Magnetization steps of spins 1/2 on a 15-site fragment of the square lattice

All 15 sites have spin s = 1/2. H = Σ J Sᵢ·Sⱼ over 20 bonds:
J = 1 on the path 6–7–…–10, 1–2, 1–3, 2–4, 3–4, 3–8, 4–5, 4–9, 5–10, 6–11, 7–12, 8–13, 11–12, 12–13, 12–14, 13–15, 14–15
Bound the lowest energy E(S) of each total spin. With M the total Sᶻ, which M are provably the ground state's in H − hM?

Bounds on E(S) are rounded outwards (lower ones down, upper ones up), and the largest ε is rounded up. Gaps, steps and percentages come from the printed numbers.

The polarized state has E(15/2) = 20×0.25 = 5. A magnon Σ uᵢS⁻ᵢ lowers this by ε if εuᵢ = Σⱼ J sⱼ(uᵢ − uⱼ). Here Σⱼ J sⱼ is 1 on {1,2,5,6,10,11,14,15}, 1.5 on {3,7,9,13} and 2 on {4,8,12}, which leads to ε(ε³ − (7/2)ε² + (7/2)ε − 7/8)²(ε⁴ − (11/2)ε³ + (19/2)ε² − (45/8)ε + 1/2)(ε⁴ − (15/2)ε³ + (39/2)ε² − (165/8)ε + 15/2) = 0. The largest ε is the top root of ε⁴ − (15/2)ε³ + (39/2)ε² − (165/8)ε + 15/2, just under 3.1353. Magnons are bosons whose hard cores and SᶻSᶻ repulsion (J > 0) only raise the energy, so E(15/2 − k) ≥ 5 − 3.1353k, and ε is the saturation field.

For S = 9/2, split H − 2M into solvable pieces, whose minima add up to a lower bound. S(A) sums the spins on the sites A, and a ⊗ b → c gives the sizes of two spins and of their sum. M′ is a piece's own M:
  S₁·S₂ − M′ is least at 1/2 ⊗ 1/2 → 0: −3/4 − 1×0 = −3/4; likewise S₅·S₁₀, S₆·S₁₁ and S₁₄·S₁₅
  S₁·S₃ − M′ is least at 1/2 ⊗ 1/2 → 0: −3/4 − 1×0 = −3/4; likewise S₆·S₇, S₉·S₁₀ and S₁₃·S₁₅
  (1/4) S₂·S₄ − (1/4)M′ is least at 1/2 ⊗ 1/2 → 0: (1/4)×(−3/4) − (1/4)×0 = −3/16; likewise S₄·S₅, S₁₁·S₁₂ and S₁₂·S₁₄
  (1/2) S₄·S(2,5) − (3/4)M′ is least at 1/2 ⊗ 1 → 1/2: (1/2)×(−1) − (3/4)×(1/2) = −7/8; likewise S₁₂·S(11,14)
  (1/4) S₄·S(2,3,5,9) is least at 1/2 ⊗ 2 → 3/2: (1/4)×(−3/2) = −3/8; likewise S₁₂·S(7,11,13,14)
  (1/12) S₈·S(3,7) − (1/8)M′ is least at 1/2 ⊗ 1 → 1/2: (1/12)×(−1) − (1/8)×(1/2) = −7/48; likewise S₈·S(3,13), S₈·S(7,9) and S₈·S(9,13)
  (1/12) S₈·S(3,7,9,13) is least at 1/2 ⊗ 2 → 3/2: (1/12)×(−3/2) = −1/8
  (3/4) S(3,9)·S(4,8) − (3/4)M′ is least at 1 ⊗ 1 → 0: (3/4)×(−2) − (3/4)×0 = −3/2; likewise S(7,13)·S(8,12)
Bonds in several pieces get their full J: 1/2 + 2×1/4 = 1 on 2–4; 3/4 + 1/4 = 1 on 3–4; 3/4 + 3×1/12 = 1 on 3–8 (and bonds equivalent by symmetry). The pieces' fields total 2×1 = 2 on 1, 6, 10, 15; 1 + 3/4 + 1/4 = 2 on 2, 5, 11, 14; 1 + 3/4 + 2×1/8 = 2 on 3, 7, 9, 13; 2×3/4 + 2×1/4 = 2 on 4, 12; 2×3/4 + 4×1/8 = 2 on 8. The sum is −4×3/4 − 4×3/4 − 4×3/16 − 2×7/8 − 2×3/8 − 4×7/48 − 1/8 − 2×3/2 = −311/24, so at M = S, E(S) ≥ −311/24 + 2S.

A moment bound minimizes ⟨H⟩ requiring only ⟨O†O⟩ ≥ 0 for spin polynomials O of a given degree (at degree 3, scalars and vectors on connected sites), and that S² acts as S(S+1) in the moments used. From degree 2 it also uses two facts about a sector's lowest state: ⟨[H, Sᵢ·Sⱼ×Sₖ]⟩ = 0, and ⟨[O, [H, O]]⟩ ≥ 0 for O = Σ c Sᵢ·Sⱼ. At S = 9/2 the sizes are 26 (<0.1 s), 686 (1 s) and 1412 (2 s) moments. Certified bounds on E(S), with the pieces retuned for each S:
S | multiplets | magnons ≥ | pieces ≥ | degree 1 ≥ | degree 2 ≥ | degree 3 ≥ | trial ≤
13/2 | 14 | 1.864 | 1.600 | −7.377 | 1.864 | 1.864 | 1.865
11/2 | 90 | −1.271 | −1.539 | −9.493 | −0.952 | −0.911 | −0.902
9/2 | 350 | −4.406 | −3.959 | −11.250 | −3.203 | −3.138 | −3.113
7/2 | 910 | −7.542 | −5.959 | −12.669 | −4.880 | −4.779 | −4.704
5/2 | 1638 | −10.677 | −7.553 | −13.762 | −6.266 | −6.159 | −6.063
3/2 | 2002 | −13.812 | −8.500 | −14.537 | −7.335 | −7.243 | −7.176
1/2 | 1430 | −16.948 | −8.500 | −15.001 | −7.971 | −7.950 | −7.945

Relative to the spectrum's width, about 5 + 7.945 = 12.945, the worst gaps to the trial energies are 70% for magnons (at S = 1/2), 12% for pieces (at S = 5/2), 71% for degree 1 (at S = 13/2), 1.6% for degree 2 (at S = 5/2) and 0.74% for degree 3 (at S = 5/2).

M = S is lowest wherever its trial energy − hS is below the lower bound − hS′ of every other spin S′. That proves these steps below saturation:
  M = 1/2 between h = 0 and −7.243 + 7.945 = 0.702
  M = 3/2 between h = −7.176 + 7.95 = 0.774 and −6.159 + 7.176 = 1.017
  M = 5/2 between h = −6.063 + 7.243 = 1.18 and −4.779 + 6.063 = 1.284
  M = 7/2 between h = −4.704 + 6.159 = 1.455 and −3.138 + 4.704 = 1.566
  M = 9/2 between h = −3.113 + 4.779 = 1.666 and −0.911 + 3.113 = 2.202
  M = 11/2 between h = −0.902 + 3.138 = 2.236 and 1.864 + 0.902 = 2.766
  M = 13/2 between h = 1.865 + 0.911 = 2.776 and 5 − 1.865 = 3.135
The widest of these, at 1/15 of the full M, spans 22% of the saturation field. The graph is bipartite, so Lieb–Mattis gives S = 1/2 at h = 0 without any numerics.